Weighted clusters for the SU(3) Heisenberg model on the J₁–J₂ honeycomb lattice, J = (1, 0.8)

SU(3) spins, each with three colours, sit on the infinite J₁–J₂ honeycomb lattice. Its 2D cell has two sites (A1, A2), and A2(−1,0) is A2 shifted by (−1,0) cells. Each cell's nine bonds form two symmetry classes:
class 1, J₁ = 1: A1–A2, A1–A2(−1,0), A1–A2(0,−1) (first neighbours, making a connected net)
class 2, J₂ = 0.8: A1–A1(1,0), A1–A1(0,1), A1–A1(1,−1), A2–A2(1,0), A2–A2(0,1), A2–A2(1,−1) (second neighbours, making separate nets)
H = Σ J Pᵢⱼ counts each bond once. Pᵢⱼ swaps two sites' colours. Bound the ground-state energy per site, e.

Bounds are rounded outwards (lower ones down, upper ones up), and a tiny safety margin can shift even round values. Unless stated otherwise, gaps and percentages come from the printed numbers.

Let p₁, p₂ be the means of ⟨P⟩ over each class. Then e = 1.5 p₁ + 2.4 p₂. The contents of Young diagrams with at most three rows show 3p₁ + 6p₂ ≥ −2 on a nine-arm star and 5p₁ + 4p₂ ≥ −3 on a complete multipartite graph of 1 + 1 + 4 sites (A1, A2, A1(1,0), A1(0,1), A2(−1,0), A2(0,−1)). Multiplying by 1/3 and 0.1 and summing gives e ≥ −0.9667.

Any state bounds e from above. These repeat a unit along the given cell vectors, perhaps with commuting or disjoint gates on top, so that interval arithmetic can evaluate them on the infinite lattice.
optimized unit | repeated by | e ≤
14 unentangled spins | (3,−4) (1,1) | 0.3995
one 10-site cluster | (2,−3) (1,1) | −0.1186
one 10-site cluster joined by two 3-site and two 2-site gates | (2,−3) (1,1) | −0.1239

For Anderson's cluster bound, spread one cell's total couplings, 3 for p₁ and 4.8 for p₂, over the matching terms in a cluster, to make an operator W. Averaged over its symmetry copies, ⟨W⟩ = 2e in the ground state, so e ≥ λ/2 for its lowest eigenvalue λ. The weights can be tuned, and other terms added with weights that cancel over equivalent places, since neither changes that average. These are five of 38 clusters tried with tuned weights, each the best trade-off of bound and simplicity in its size range, except II, picked as a weaker contrast:
I, a triangle with two of its 14 neighbours: A1, A2, A1(1,0), A1(0,1), A1(1,−1)
II, a class-2 triangle with three of its 15 neighbours: A1, A1(1,0), A1(1,−1), A2, A2(0,−1), A2(1,−1)
III, a triangle with four of its 14 neighbours: A1, A2, A1(1,0), A1(0,1), A1(1,−1), A2(0,1), A2(−1,1)
IV, A1 with seven of its nine neighbours and one further site: A1, A2, A2(−1,0), A2(0,−1), A1(−1,0), A1(0,−1), A2(−1,−1), A1(1,−1), A1(−1,1)
V, A1 with its nine neighbours and one further site: A1, A2, A2(−1,0), A2(0,−1), A1(−1,0), A1(0,−1), A2(−1,−1), A1(1,−1), A1(−1,1), A1(1,0), A1(0,1)

The table has certified lower bounds on e, with the number of free weights in brackets. The gap is from a row's best bound to the best trial state's energy, relative to 1.4239, that state's depth below the infinite-temperature energy 1.3.
cluster | sites | bonds by class | equal weights | tuned weights | added pair terms | added three-site terms | gap | seconds
I | 5 | 3+5 | −1.4801 | −1.2362 (3) | none free | −1.2217 (4) | 77% | 0.1
II | 6 | 6+6 | −2.1227 | none free | none free | none free | 140% | <0.1
III | 7 | 5+8 | −1.4531 | −1.1682 (6) | −1.1681 (7) | −1.1447 (16) | 72% | 0.3
IV | 9 | 9+12 | −1.1258 | −0.8707 (10) | −0.8465 (15) | −0.8045 (46) | 48% | 2
V | 11 | 11+17 | −0.9693 | −0.6138 (14) | −0.5952 (24) | not run | 33% | 13
On V, tuned weights close 42% of the gap from −0.9693 and added pair terms 2.2%. The 5 sites of I beat the 6 of II by 0.901.

Number the sites of V from 1 to 11. Each row's terms share its weight evenly.
for | terms | equal weight | mean in a ground state of that W | tuned weight
p₁ | 1–2 | 3/11 | 0.522 | 0.6362
p₁ | 1–3, 1–4 | 6/11 | 0.091 | 1.2805
p₁ | 2–10, 2–11 | 6/11 | −0.293 | 0.3578
p₁ | 3–5, 4–6 | 6/11 | −0.129 | 0.3635
p₁ | 3–9, 4–8 | 6/11 | −0.037 | 0.3678
p₁ | 5–7, 6–7 | 6/11 | −0.738 | −0.0058
p₂ | 1–5, 1–6 | 48/85 | 0.058 | 1.1892
p₂ | 1–8, 1–9 | 48/85 | −0.372 | 1.1905
p₂ | 1–10, 1–11 | 48/85 | −0.339 | 1.1933
p₂ | 2–3, 2–4 | 48/85 | −0.582 | 0.2936
p₂ | 3–4 | 24/85 | −0.633 | 0.1365
p₂ | 3–7, 4–7 | 48/85 | −0.070 | 0.0672
p₂ | 5–6 | 24/85 | −0.626 | 0.0811
p₂ | 5–9, 6–8 | 48/85 | −0.051 | 0.3243
p₂ | 8–10, 9–11 | 48/85 | −0.564 | 0.166
p₂ | 10–11 | 24/85 | −0.132 | 0.1583
Equal weights let p₁ be −0.738 on 5–7 but 0.522 on the equivalent 1–2. Tuning gives these two terms the weights −0.0029 and 0.64, and both means become −0.085 in a mixture of the tuned W's lowest states. For the Young diagrams [4,4,3], [5,4,2], [5,5,1], [6,4,1], [5,3,3], W's lowest levels are −1.2275, −1.2274, −1.2206, −1.1801, −1.1115, and no other sector goes below the least of them. With these rounded weights, interval Cholesky factorization proves W ≥ −1.2275, so e ≥ −0.6138.

That optimum still tells apart operators that the lattice makes equivalent. Added terms equalize the sets (a), (b) and (c) in turn, each the best of up to four tried, using nine of the ten further free weights.
set | added terms | mean just before its turn | weight
(a) | P on 2–5, 2–6 | 0.501 | 0.0938
(a) | P on 3–8, 4–9 | 0.499 | 0.03
(a) | P on 3–10, 4–11 | 0.496 | 0.0884
(a) | P on 7–8, 7–9 | −0.057 | −0.2122
(b) | P on 1–7 | 0.571 | −0.2257
(b) | P on 2–8, 2–9 | 0.675 | 0.0691
(b) | P on 3–6, 4–5 | 0.677 | 0.0761
(b) | P on 3–11, 4–10 | 0.646 | 0.0805
(c) | P on 2–7 | 0.484 | −0.0504
(c) | P on 5–8, 6–9 | 0.617 | 0.0135
(c) | P on 5–11, 6–10 | 0.638 | 0.0586
(c) | P on 8–11, 9–10 | 0.600 | −0.0217
The 16 earlier weights are now 0.6797, 1.2965, 0.346, 0.3225, 0.3318, 0.0235, 1.1793, 1.2547, 1.1921, 0.3094, 0.137, 0.0354, 0.0919, 0.3079, 0.1662, 0.1261. With this rounding, W ≥ −1.1905, so e ≥ −0.5953, a gain of 0.0185. With unrounded weights, the three steps bring 67%, 23% and 10% of the gain. The table's −0.5952 comes from a separate certificate, with all 24 free weights tuned to seven decimals.

The best lower bound is the table's entry for V with added pair terms, whose certificate isn't printed. So −0.5952 ≤ e ≤ −0.1239, which is 0.5234 to 0.9947 below the unentangled state's 0.3995.
uncertified mean | optimum of cluster V | best trial state | difference × coefficient in e
p₁ | −0.0829 | −0.2529 | −0.2550
p₂ | −0.1962 | 0.1064 | 0.7262
The last column adds up to 0.4712, which differs from cluster V's gap of 0.4713 owing to rounding.

Retuning cluster IV, without added terms, at other values of J₂ gives these bounds, beside its uncertified means:
J₂ | e ≥ | p₁ | p₂
0.2 | −0.7214 | −0.55 | 0.18
0.4 | −0.6350 | −0.51 | 0.10
0.6 | −0.6704 | −0.14 | −0.26
1 | −1.1187 | 0.14 | −0.44
1.2 | −1.3932 | 0.19 | −0.47
1.6 | −1.9671 | 0.24 | −0.49
Used as a trial state at another J₂, the original ground state has energy e + (3p₂)(J₂ − 0.8), which can't be below that row's bound. Since e ≤ −0.1239, J₂ = 1.6 gives p₂ ≥ (−1.9671 + 0.1239)/2.4 ≥ −0.768 and J₂ = 0.2 gives p₂ ≤ (−0.7214 + 0.1239)/(−1.8) ≤ 0.332.